Two-electron density-matrix bounds for carbon monosulfide (CS) at 2.6 Å, (10e, 8o)

The bond is stretched from 1.54 to 2.6 Å. H is the Coulomb Hamiltonian of 10 electrons in the 8 natural orbitals of a ¹A₁ CASSCF/cc-pVDZ solution, with 6 inner orbitals (4 a₁, 1 b₁, 1 b₂) kept full. This finite model is defined by its integrals in double precision, and its lower bounds say nothing about the continuum.

Orbitals (C2v labels; main atomic weights):
1 (a₁): S 3sσ
2 (a₁): C 2sσ
3 (a₁): σ; S 3p 66%, C 2p 33%
4 (b₁), 5 (b₂): π; S 3p 79%, C 2p 21%
6 (b₁), 7 (b₂): π*; C 2p 79%, S 3p 21%
8 (a₁): σ*; C 2p 66%, S 3p 32%

The determinant Φ with occupations |22222000⟩ lies at −434.9609 hartree. E is H's lowest singlet eigenvalue, in millihartree (mEh) from there, and −E will be called the correlation energy. How closely does each positivity condition bound E, and what does it forbid?

Energy bounds are rounded outwards (lower ones down, upper ones up). The gaps and percentages that follow come from the printed numbers, and are rounded down where marked ≥.

⟨H⟩ is linear in the one- and two-electron density matrices (the moments), so its minimum under conditions that every state obeys is a lower bound, here certified in interval arithmetic. The minimizing moments are called the optimum. With annihilators a, occupations n = a†a and their total N, ⟨B†B⟩ ≥ 0 for any linear combination B of monomials aa (D), a†a† (Q) or a†a (G). For aaa (T1) or a†aa (T2), the three-electron terms cancel in ⟨B†B + BB†⟩ ≥ 0. The moments are spin-invariant, and obey the sum rules ⟨X(N − 10)⟩ = ⟨XS_z⟩ = 0 for X = 1 or a†a. So the 10 electrons form 15 singlet and 30 triplet pairs, and the 6 holes 6 and 9. The 352 distinct moments fill blocks of these sizes.
operators | A₁ | A₂ | B₁ | B₂
D, Q, spin 0 | 16 | 4 | 8 | 8
D, Q, spin 1 | 8 | 4 | 8 | 8
G, spin 0 | 24 | 8 | 16 | 16
G, spin 1 | 24 | 8 | 16 | 16
T1, spin 1/2 | 52 | 32 | 42 | 42
T1, spin 3/2 | 12 | 16 | 14 | 14
T2, spin 1/2 | 160 | 96 | 128 | 128
T2, spin 3/2 | 64 | 48 | 56 | 56

H couples Φ by V = 182 mEh to a function with occupations |22211110⟩ that lies Δ = 418 above it, so those two alone reach about Δ/2 − √(V² + Δ²/4) = −68. Full CI (328 ¹A₁ functions) gives a state Ψ with the leading weights |22222000⟩ 0.565, |22211110⟩ 0.056, |22220020⟩ 0.053, |22202200⟩ 0.053, |22221010⟩ 0.031, |22212100⟩ 0.031 and occupations 1.999, 1.958, 1.751, 1.654, 1.654, 0.363, 0.363, 0.259. With such a weight, Φ may lie well above the Hartree–Fock determinant, which would make relative gaps look smaller. Another singlet lies only about 32 mEh higher, so an optimum may resemble a mixture of states more than Ψ. Ψ proves E ≤ −278.80 and is numerically exact, so a lower bound's gap to that is its own slack. Among cheaper upper bounds, CISD (44 functions) gives −214, CISDT (127 functions) gives −235 and CISDTQ (251 functions) gives −260.4.

In the ladder, Pauli caps each spin orbital at one electron. An eigenvalue is the least value of a condition's mean square over B with coefficients of norm 1, and the last column has those below −10⁻⁵ of the next two conditions, at each optimum.
conditions | E ≥ | gap | gap over −E | seconds | eigenvalues
D | −8458 | 8179.2 | 2934% | 0.1 | Q −3.9, G −20
D+Pauli | −5998 | 5719.2 | 2051% | 0.1 | Q −1.0, G −7.3
DQ | −1494 | 1215.2 | 436% | 0.2 | G −2.0, T1 −0.50
DG | −386.1 | 107.3 | 38% | 0.2 | Q −0.34, T1 −0.27
DQG | −302.2 | 23.4 | 8.4% | 0.3 | T1 −0.026, T2 −0.046
DQG+T1 | −299.8 | 21.0 | 7.5% | 0.7 | T2 −0.029
DQG+T2 | −284.82 | 6.02 | 2.2% | 2.9 | –
DQG+T1+T2 | −284.82 | 6.02 | 2.2% | 3.5 | –

D alone lets orbital 2 [C 2sσ] hold 4.86 electrons, and Pauli closes 30% of the D gap.

The D+Pauli optimum violates Q, for example on orbital 2 [C 2sσ]. For B = a†₂↑a†₂↓, B†B = (1−n₂↑)(1−n₂↓) = 1 − n₂↑ − n₂↓ + n₂↑n₂↓ has the mean 0.020 in Ψ, but −0.949 in that optimum. In all, Q closes 79% of the D+Pauli gap. Imposing this inequality alone gives E ≥ −5709, or 6.4% of the gain from Q.

The DQ optimum violates G, for example on orbitals 4, 5 [π] and 6, 7 [π*]. Take B₁ = a†₆↓a₇↓ and B₂ = a†₄↑a₅↑.
rounded mean of | Ψ | DQ
B₁†B₁ = (1−n₆↓)n₇↓ = n₇↓ − n₆↓n₇↓ | 0.137 | 0.185
B₂†B₂ = (1−n₄↑)n₅↑ = n₅↑ − n₄↑n₅↑ | 0.134 | 0.179
B₁†B₂ = a†₇↓a₆↓a†₄↑a₅↑ = a†₄↑a†₇↓a₆↓a₅↑ | −0.048 | −0.708
In the last column the cross term's size exceeds the Cauchy–Schwarz limit √(0.185×0.179) = 0.182. For B = B₁ + B₂, ⟨B†B⟩ = 0.185 + 0.179 − 2×0.708 = −1.052, against 0.175 in Ψ. In all, G closes 98% of the DQ gap. Imposing this 2×2 block alone gains next to nothing. All of G on these 4 orbitals gives E ≥ −1272, or 19% of the gain from G.

The DG optimum violates Q, for example on orbitals 4, 5 [π]. Take B₁ = a†₅↑a†₅↓ and B₂ = a†₄↑a†₄↓.
rounded mean of | Ψ | DG
B₁†B₁ = (1−n₅↑)(1−n₅↓) = 1 − n₅↑ − n₅↓ + n₅↑n₅↓ | 0.084 | 0.029
B₂†B₂ = (1−n₄↑)(1−n₄↓) = 1 − n₄↑ − n₄↓ + n₄↑n₄↓ | 0.084 | 0.029
B₁†B₂ = a₅↓a₅↑a†₄↑a†₄↓ = a†₄↑a†₄↓a₅↓a₅↑ | 0.006 | −0.113
In the last column the cross term's size exceeds the Cauchy–Schwarz limit √(0.029×0.029) = 0.029. For B = B₁ + B₂, ⟨B†B⟩ = 0.029 + 0.029 − 2×0.113 = −0.168, against 0.180 in Ψ. In all, Q closes 78% of the DG gap. Imposing this 2×2 block alone gains next to nothing. All of Q on these 2 orbitals gains next to nothing.

The DQG optimum violates T1, for example on orbitals 2 [C 2sσ], 3 [σ] and 8 [σ*]. Take B₁ = a₃↑a₂↓a₂↑ and B₂ = a₈↓a₈↑a₃↑ (braces are anticommutators).
rounded mean of | Ψ | DQG
{B₁†, B₁} = n₂↑n₂↓n₃↑ + (1−n₂↑)(1−n₂↓)(1−n₃↑) = 1 − n₂↑ − n₂↓ − n₃↑ + n₂↑n₂↓ + n₂↑n₃↑ + n₂↓n₃↑ | 0.859 | 0.872
{B₂†, B₂} = n₃↑n₈↑n₈↓ + (1−n₃↑)(1−n₈↑)(1−n₈↓) | 0.007 | 0.003
{B₁†, B₂} = [n₃↑ + (1−n₃↑)]a†₂↑a†₂↓a₈↓a₈↑ = a†₂↑a†₂↓a₈↓a₈↑ | −0.053 | −0.094
In the last column the cross term's size exceeds the Cauchy–Schwarz limit √(0.872×0.003) = 0.051. For B = B₁ + 7B₂, ⟨B†B + BB†⟩ = 0.872 + 49×0.003 − 14×0.094 = −0.297, against 0.460 in Ψ. In all, T1 closes 10% of the DQG gap. Imposing this 2×2 block alone gains next to nothing. All of T1 on these 3 orbitals gives E ≥ −301.8, or 17% of the gain from T1.

The DQG optimum violates T2, for example on orbitals 2 [C 2sσ], 4 [π] and 6 [π*]. Take B₁ = a†₂↓a₆↑a₂↑ and B₂ = a†₂↓a₄↑a₂↑.
rounded mean of | Ψ | DQG
{B₁†, B₁} = n₂↑(1−n₂↓)n₆↑ + (1−n₂↑)n₂↓(1−n₆↑) = n₂↓ − n₂↑n₂↓ + n₂↑n₆↑ − n₂↓n₆↑ | 0.001 | 0.005
{B₂†, B₂} = n₂↑(1−n₂↓)n₄↑ + (1−n₂↑)n₂↓(1−n₄↑) | 0.001 | −0.003
{B₁†, B₂} = [n₂↑(1−n₂↓) − (1−n₂↑)n₂↓]a†₆↑a₄↑ = (n₂↑ − n₂↓)a†₆↑a₄↑ | 0.000 | 0.009
The last column's −0.003 for B₂ is already impossible, and the cross term makes it worse. For B = B₁ − B₂, ⟨B†B + BB†⟩ = 0.005 − 0.003 − 2×0.009 = −0.016, against 0.002 in Ψ. In all, T2 closes 74% of the DQG gap. Imposing this 2×2 block alone gives E ≥ −301.6, or 3.5% of the gain from T2. All of T2 on these 3 orbitals gives E ≥ −301.2, or 5.8% of that gain.

T2 closes 71% of the DQG+T1 gap. Its eigenvalue −0.029 at that optimum belongs to B = 0.38 n₄↑a₆↑ − 0.30 a†₄↓a₆↓a₄↑ + 0.23 n₄↓a₄↑ − 0.22 a†₅↑a₇↑a₄↑ − 0.21 a†₃↓a₆↓a₃↑ + …

The optima's moments, here and above, are uncertified. In this selection, n with no arrow counts both spins, and S is an orbital's spin.
rounded mean of | Ψ | DQG+T1+T2 | DQG+T1 | DQG | DQ
n₁ | 1.999 | 1.999 | 1.998 | 1.998 | 1.991
n₂ | 1.958 | 1.956 | 1.936 | 1.924 | 1.950
n₃ | 1.751 | 1.738 | 1.756 | 1.764 | 1.122
n₄, n₅ | 1.654 | 1.657 | 1.630 | 1.639 | 1.007
n₆, n₇ | 0.363 | 0.362 | 0.393 | 0.391 | 0.995
n₈ | 0.259 | 0.270 | 0.264 | 0.255 | 0.933
a†₆↑a†₆↓a₄↓a₄↑ | −0.190 | −0.190 | −0.213 | −0.209 | −0.009
a†₈↑a†₈↓a₃↓a₃↑ | −0.187 | −0.198 | −0.223 | −0.218 | −0.254
a†₆↑a†₆↓a₂↓a₂↑ | −0.069 | −0.070 | −0.083 | −0.087 | −0.001
S₄·S₆ | −0.082 | −0.079 | −0.062 | −0.059 | 0.011
S₃·S₈ | −0.048 | −0.048 | −0.045 | −0.052 | −0.027

So −284.82 ≤ E ≤ −278.80. CISD provably holds at least 214/302.2 ≥ 70.8% of the correlation energy by DQG, and 214/284.82 ≥ 75.1% by DQG+T1+T2.